Two protons and two neutrons in the 0h11/2 shell with J = 0 and J = 1 pairing: bounds on the lowest I = 6, T = 0 level

Two protons and two neutrons occupy one j = 11/2 orbit, a finite basis of 24 states. In MeV,
H = −n₀ − n₁,
where n_J counts the pairs of angular momentum J = 0, …, 11 (isospin 1 for even J, 0 for odd). Bound E, the lowest of the ten levels with total spin I = 6 and isospin T = 0.

Bounds are rounded outwards (lower ones down, upper ones up), and the certificate's collected terms down. Gaps and percentages come from the printed numbers.

⟨H⟩ depends only on the mean n_J ≥ 0, so minimizing it under any conditions that every state obeys bounds E from below. There are 4·3/2 = 6 pairs, so E ≥ 6·(−1) = −6. Written as a sum over pairs, T² fixes Y = n₀ + n₂ + n₄ + n₆ + n₈ + n₁₀ at T(T + 1)/2 + 3·4·2/8 = 3. Likewise I² fixes X = 2 n₁ + 6 n₂ + 12 n₃ + 20 n₄ + 30 n₅ + 42 n₆ + 56 n₇ + 72 n₈ + 90 n₉ + 110 n₁₀ + 132 n₁₁ at I(I + 1) + 4·2·j(j + 1) = 42 + 286 = 328. These sum rules give −3.53, at n₀ = 3, n₁ = 34/65 and n₁₁ = 161/65.

The square of the rank-k multipole operator (k = 2, …, 11) can't be negative. Recoupled into pairs, it is G_k = 4 + 2 Σ R_k(J) n_J ≥ 0, with R_k(J) = −12(−1)^J{11/2 11/2 J; 11/2 11/2 k} (a 6j symbol). The isovector one (k ≥ 1) is G′_k = 12 + 2 (Σ_(J even) − 3 Σ_(J odd)) R_k(J) n_J ≥ 0. The SO(5) quasi-spin Casimir gives n₀ = [(4 − v)(26 − v)/4 + t(t + 1)]/12 at seniority v and reduced isospin t. State counting allows (v, t) = (2, 1) and (4, 0), with n₀ = 7/6 and 0, so n₀ ≤ 7/6.

Of these 22 inequalities the minimum violates seven. Each step imposes the violated one that raises the bound most. Only the closest runners-up are named, and bounds come from the unrounded minima.
1. G₅ = 4 − (14586 n₀ + 8466 n₁ − 102 n₂ − 5950 n₃ − 5695 n₄ − 307 n₅ + 4953 n₆ + 4269 n₇ − 2445 n₈ − 5625 n₉ + 4851 n₁₀ − 1089 n₁₁)/7293 is −2.24 there. Imposing G₅ ≥ 0 gives E ≥ −2.91, at n₀ ≈ 1.610, n₁ ≈ 1.293, n₈ ≈ 1.390 and n₁₁ ≈ 1.707. In its place, G₃ (which was −1.1) would give −3.19, n₀ ≤ 7/6 would give −3.25 and G₇ (which was −2.2) would give −3.30.
2. G₇ = 4 − (461890 n₀ + 100130 n₁ − 204782 n₂ − 132430 n₃ + 127585 n₄ + 135185 n₅ − 114855 n₆ − 107031 n₇ + 182055 n₈ − 102985 n₉ + 27775 n₁₀ − 3025 n₁₁)/230945 is −0.854 there. Imposing G₇ ≥ 0 gives E ≥ −2.85, at n₀ ≈ 1.073, n₁ ≈ 1.773, n₈ ≈ 1.302, n₁₀ ≈ 0.6250 and n₁₁ ≈ 1.227. In its place, n₀ ≤ 7/6 would give −2.86 and G₃ (which was −0.27) would give −2.87.
3. G₃ = 4 − (6006 n₀ + 4998 n₁ + 3198 n₂ + 1006 n₃ − 1058 n₄ − 2450 n₅ − 2730 n₆ − 1722 n₇ + 294 n₈ + 2358 n₉ + 2574 n₁₀ − 2178 n₁₁)/3003 is −0.870 there. Imposing G₃ ≥ 0 gives E ≥ −2.76, at n₀ ≈ 1.27, n₁ ≈ 1.49, n₆ ≈ 0.282, n₈ ≈ 1.20, n₁₀ ≈ 0.251 and n₁₁ ≈ 1.51. In its place, G′₂ (which was −1.4) would give −2.85.
4. Imposing n₀ ≤ 7/6 gives E ≥ −2.73, at n₀ = 7/6, n₁ ≈ 1.56, n₆ ≈ 0.331, n₈ ≈ 1.16, n₁₀ ≈ 0.345 and n₁₁ ≈ 1.44. In its place, G′₂ (which was −0.52) would give −2.76.
5. G′₂ = 12 + (10010 n₀ − 27510 n₁ + 7562 n₂ − 15990 n₃ + 2690 n₄ + 210 n₅ − 2590 n₆ + 13314 n₇ − 5110 n₈ + 12090 n₉ − 550 n₁₀ − 18150 n₁₁)/5005 is −0.86 there. Imposing G′₂ ≥ 0 gives E ≥ −2.69, at n₀ = 7/6, n₁ ≈ 1.52, n₄ ≈ 0.352, n₆ ≈ 0.273, n₈ ≈ 0.586, n₁₀ ≈ 0.622 and n₁₁ ≈ 1.48.
Now all 22 hold, and G₇ is no longer tight. For a certificate, subtract the conditions with rounded multipliers, collect terms, and give all 6 pairs the lowest coefficient:
H ≥ H − 0.07 G₅ − 0.148 G₃ − 0.467 (7/6 − n₀) − 0.054 G′₂ − 0.178 (Y − 3) − 0.0035 (X − 328)
≥ −0.383 − 0.383 n₀ − 0.383 n₁ − 0.124 n₂ + 0.122 n₃ − 0.384 n₄ − 0.231 n₅ − 0.385 n₆ − 0.384 n₇ − 0.384 n₈ − 0.384 n₉ − 0.384 n₁₀ − 0.384 n₁₁
≥ −0.383 − 6·0.385 ≥ −2.70. The unrounded certificate, which isn't printed, proves the stronger −2.69.
Leaving out one group at a time, the linear program falls to −3.08 without the odd-rank G_k, to −2.76 without seniority and to −2.73 without the G′_k, and can spare the even-rank G_k.

Trial states in this sector bound E from above. One of greatest G₂, with n_J ≈ 0.19, 0.22, 1.19, 0.49, 1.27, 0.26, 0.33, 0.03, 0.02, 0.01, 0.0004, 1.99, gives E ≤ −0.40. The best I = 6, T = 0 vector in 178 determinants (20 ms), with n_J ≈ 1.06, 0.34, 0.15, 0.03, 0.28, 0.31, 1.28, 0.40, 0.18, 0.86, 0.05, 1.05, gives E ≤ −1.40. The best vector's excess of 1.30 MeV over −2.70 comes from the certificate's terms (multiplier times value in the unrounded state), led by 0.054·11.0 for G′₂ (46%), 0.148·2.92 for G₃ (33%), 0.07·1.48 for G₅ (8%), 0.467·0.107 for (7/6 − n₀) (4%) and 0.154·0.308 for n₅ (4%).

For O of the form a†a†a† (T1) or a†a†a (T2), the three-body terms of O†O + OO† ≥ 0 cancel, which leaves 61 matrix conditions on the n_J, of size ≤ 12. Step 5 violates 19, above all T2 at rank 7/2 and isospin 1/2. That one implies −26 n₀ − 47 n₁ + 88 n₂ + 14 n₃ + 25 n₄ + 23 n₅ + 29 n₆ + 85 n₇ − 2 n₈ + 73 n₉ + 18 n₁₀ − 7 n₁₁ ≥ 0, where step 5 has −85, and this cut alone gives −2.42. With all 61, a minimum (uncertified) has n_J ≈ 1.17, 1.08, 0.17, 0.00, 0.39, 0.00, 0.44, 0.13, 0.34, 0.55, 0.49, 1.24.
conditions | E ≥ | gap | time
sum rules | −3.53 | 172% | <1 ms
linear program | −2.69 | 104% | 4 ms
+ T1 | −2.69 | 104% | 40 ms
+ T2 | −2.25 | 69% | 0.1 s
Gaps to the upper bound are shares of the 1.24 MeV of binding below −0.16, the mean energy of all T = 0 states. So −2.25 ≤ E ≤ −1.40 MeV, with the lower bound from the T2 row, whose own certificate isn't printed.

Adding ⟨H⟩ ≤ −1.4 and extremizing each n_J encloses its mean in the true lowest state.
J | linear program | + T1, T2
0 | 0.00 to 1.17 | 0.00 to 1.17
1 | 0.23 to 2.14 | 0.23 to 1.83
2 | 0.00 to 2.20 | 0.00 to 2.05
3 | 0.00 to 1.90 | 0.00 to 1.33
4 | 0.00 to 2.51 | 0.00 to 2.13
5 | 0.00 to 2.35 | 0.00 to 1.66
6 | 0.00 to 2.93 | 0.00 to 2.58
7 | 0.00 to 2.52 | 0.00 to 2.06
8 | 0.00 to 3.00 | 0.00 to 3.00
9 | 0.00 to 2.77 | 0.00 to 2.42
10 | 0.00 to 2.58 | 0.00 to 2.40
11 | 0.00 to 2.24 | 0.00 to 2.08
An average state of this isospin has n₁ = 3/26, so the lowest one has at least 1.9 times as many J = 1 pairs.